Choosing moments to bound the energy of a 12-site piece of the triangular lattice in the attractive Hubbard model

The sites, with one orbital each, lie on a triangular grid:

         1
   2   3   4   5
 6   7       8   9
      10  11
        12

The 18 nearest-neighbour bonds are 2–3–4–5, 6–7, 8–9, 10–11–12, 1–3, 1–4, 2–6, 2–7, 3–7, 4–8, 5–8, 5–9, 7–10, 8–11 and 10–12. The Hamiltonian is H = −t Σ hᵢⱼ + U Σ nᵢ↑nᵢ↓, where hᵢⱼ = Σσ (c†ᵢσ cⱼσ + h.c.) hops along a bond. Here t = 1 and U = −6, so energies are in units of t.

E₀ is the lowest energy of this finite lattice model with 10 electrons. Which of nine families of constraints raise a lower bound on it most cheaply?

Bounds are rounded outwards (lower ones down, upper ones up). Unless stated otherwise, gaps and percentages come from the printed numbers.

The one-electron levels are −3.216, −2.513, −2.087, −1.161, 0.236, 0.479, 0.583, 0.714, 1.377, 1.594, 1.791 and 2.204, so 10 free electrons close a shell below a gap of 0.243, at a total of −17.48. With the interaction, the best determinant found gives E₀ ≤ −34.735, and a Lanczos vector of spin 0 over 627,264 determinants gives E₀ ≤ −36.891. Their difference, 2.156, serves as the correlation energy.

A ground state makes the matrix ⟨A†B⟩ positive semidefinite for A, B in any list of operators, and has ⟨A†(Σnᵢ − 10)⟩ = 0, so the least ⟨H⟩ under these conditions is a lower bound. The first list has 1, cᵢσ, nᵢ, nᵢ↑nᵢ↓, cᵢ↑cᵢ↓, the spins Sᵢ and their adjoints. Averaging over spin rotations and the symmetry (2↔5, 3↔4, 6↔9, 7↔8, 10↔11) leaves 261 unknown moments, and the bound is −47.483, which up to rounding is the free value plus U for five pairs. No state has the optimal moments found. They make site 3 empty, single and double with probabilities p₀ = 0.619, p₁ = 0.000 and p₂ = 0.381, for which Cauchy–Schwarz limits √(⟨h₁₃⟩² + ⟨h₂₃⟩² + ⟨h₃₄⟩² + ⟨h₃₇⟩²) to √(8p₁)(√p₀ + √p₂) = 0.00, yet they have √(1.238² + 0.535² + 0.985² + 0.810²) = 1.86.

At site 2 the equations of motion are
  [c₂↑, H] = −c₃↑ − c₆↑ − c₇↑ − 6n₂↓c₂↑,
  [n₂↓c₂↑, H] = −6n₂↓c₂↑ − (n₂↓c₃↑ − S⁻₂c₃↓ + c†₃↓c₂↑c₂↓) − (n₂↓c₆↑ − S⁻₂c₆↓ + c†₆↓c₂↑c₂↓) − (n₂↓c₇↑ − S⁻₂c₇↓ + c†₇↓c₂↑c₂↓).
They suggest some of these nine candidates, each taken together with adjoints, spin-rotated images and i ↔ j:
- Hubbard operators: nᵢ↓cᵢ↑ on the 12 sites
- bond hops: c†ᵢσ cⱼσ′ on the 18 bonds
- charge-dressed electrons: nᵢcⱼ↑ on the 18 bonds
- pair-dressed holes: c†ⱼ↓cᵢ↑cᵢ↓ on the 18 bonds
- spin-3/2 operators: S⁺ᵢcⱼ↓ on the 18 bonds
- exchange operators: Sᵢ·Sⱼ on the 18 bonds
- distant spin dressings: Sᶻᵢcₖ↑ + S⁻ᵢcₖ↓ on the 20 pairs i, k two bonds apart
- distant pair dressings: c†ₖ↓cᵢ↑cᵢ↓ on the 20 pairs i, k two bonds apart
- three-site density matrices: ρ ⪰ 0 on the 28 connected triples

Each round tries every candidate left. The table gives the share of the remaining gap that it closes, and in brackets the moments that it adds. Of those that close at least 2% and a third of the round's largest share, the best per added moment is kept. A row ends when its family is kept, and too large means over 3500 moments. Nothing tried in round 5 reaches 2%, so we stop there. Figures for sets whose bounds aren't printed use unrounded values.

candidate | round 1 | round 2 | round 3 | round 4 | round 5
Hubbard operators | 85% (103)
bond hops | 80% (575) | 5% (557) | 9% (504) | 0.1% (483) | 1% (418)
charge-dressed electrons | 0% (495) | 39% (629)
pair-dressed holes | 0% (474) | 15% (636) | 52% (1086)
spin-3/2 operators | 0% (377) | 0% (357) | 0% (336) | 0% (336) | 1% (232)
exchange operators | 0% (255) | 0% (255) | 0% (255) | 0% (255) | 0.1% (180)
distant spin dressings | 4% (596) | 6% (754) | 8% (1348) | too large | too large
distant pair dressings | 0% (562) | 7% (742) | 22% (1336) | too large | too large
three-site density matrices | 74% (1026) | 34% (968) | 24% (805) | 10% (635)

round | added | moments | largest block | seconds for the kept set | E₀ ≥ | gap/correlation energy
1 | Hubbard operators | 364 | 14 | 0.1 | −38.467 | 73%
2 | charge-dressed electrons | 993 | 32 | 0.8 | −37.847 | 44%
3 | pair-dressed holes | 2079 | 50 | 4.8 | −37.352 | 21%
4 | three-site density matrices | 2714 | 50 | 9.5 | −37.306 | 19%

The charge-dressed electrons work together with the Hubbard operators: they raise the bound by under 0.001 in round 1, but by 0.620 in round 2. Once the Hubbard operators are in, the gain from bond hops falls from 8.481 to 0.071. Leaving one family out of the final set multiplies its gap by 3.6 (Hubbard operators), 1.78 (charge-dressed electrons), 1.75 (pair-dressed holes) and 1.11 (three-site density matrices).

Here are some uncertified moments of the optima found, beside the symmetry-averaged trial state's. Spin correlations are left out where the energy needn't fix them yet.

moment | round 1 | round 2 | round 4 | trial state
⟨n₁⟩ | 0.897 | 0.855 | 0.803 | 0.871
⟨n₂⟩ | 0.812 | 0.717 | 0.718 | 0.727
⟨n₃⟩ | 0.817 | 0.843 | 0.844 | 0.827
⟨n₆⟩ | 0.777 | 0.900 | 0.945 | 0.931
⟨n₇⟩ | 0.841 | 0.815 | 0.827 | 0.816
⟨n₁↑n₁↓⟩ | 0.394 | 0.368 | 0.337 | 0.371
⟨n₂↑n₂↓⟩ | 0.335 | 0.282 | 0.283 | 0.287
⟨n₃↑n₃↓⟩ | 0.317 | 0.331 | 0.329 | 0.321
⟨n₆↑n₆↓⟩ | 0.335 | 0.397 | 0.416 | 0.409
⟨n₇↑n₇↓⟩ | 0.330 | 0.313 | 0.322 | 0.317
⟨h₁₃⟩ | 0.836 | 0.815 | 0.827 | 0.797
⟨h₂₃⟩ | 0.673 | 0.684 | 0.592 | 0.557
⟨h₂₆⟩ | 0.814 | 0.792 | 0.789 | 0.772
⟨h₂₇⟩ | 0.801 | 0.742 | 0.748 | 0.770
⟨h₃₄⟩ | 0.737 | 0.647 | 0.672 | 0.658
⟨S₁·S₃⟩ | – | – | −0.046 | −0.042
⟨S₂·S₃⟩ | – | – | −0.031 | −0.026
⟨S₂·S₆⟩ | – | – | −0.041 | −0.040
⟨S₂·S₇⟩ | – | – | −0.040 | −0.042

The mean occupations per one-electron orbital, each rounded on its own, are:

level | round 1 | round 2 | round 4 | trial state
−3.216 | 1.884 | 1.830 | 1.781 | 1.774
−2.513 | 1.818 | 1.759 | 1.732 | 1.712
−2.087 | 1.773 | 1.703 | 1.683 | 1.662
−1.161 | 1.492 | 1.465 | 1.530 | 1.493
0.236 | 0.700 | 0.883 | 0.920 | 0.803
0.479 | 0.546 | 0.702 | 0.612 | 0.586
0.583 | 0.525 | 0.563 | 0.477 | 0.514
0.714 | 0.477 | 0.437 | 0.379 | 0.436
1.377 | 0.280 | 0.200 | 0.238 | 0.280
1.594 | 0.237 | 0.183 | 0.235 | 0.268
1.791 | 0.204 | 0.156 | 0.223 | 0.257
2.204 | 0.065 | 0.118 | 0.190 | 0.215

With the multipliers checked in interval arithmetic, the families kept give −37.306 ≤ E₀ ≤ −36.891. For other values of U, here is the bracket with the first list and Hubbard operators, and the share of it that one more family closes.

U | −8 | −2 | 1 | 2 | 4 | 8 | 16
E₀ ≤ | −45.394 | −22.572 | −15.547 | −13.969 | −11.689 | −9.293 | −7.549
E₀ ≥ | −46.966 | −23.372 | −15.944 | −14.877 | −13.265 | −11.335 | −9.667
bond hops | 2% | 17% | 25% | 28% | 23% | 15% | 9%
charge-dressed electrons | 41% | 37% | 32% | 25% | 19% | 16% | 20%
pair-dressed holes | 15% | 18% | 17% | 12% | 8% | 6% | 5%
spin-3/2 operators | 0% | 0% | 0% | 0% | 0% | 0% | 0%
exchange operators | 0% | 0% | 0% | 0% | 0% | 0% | 0%
distant spin dressings | 4% | 15% | 36% | 30% | 30% | 35% | 39%
distant pair dressings | 6% | 11% | 14% | 10% | 9% | 8% | 6%
three-site density matrices | 33% | 31% | 41% | 46% | 44% | 45% | 50%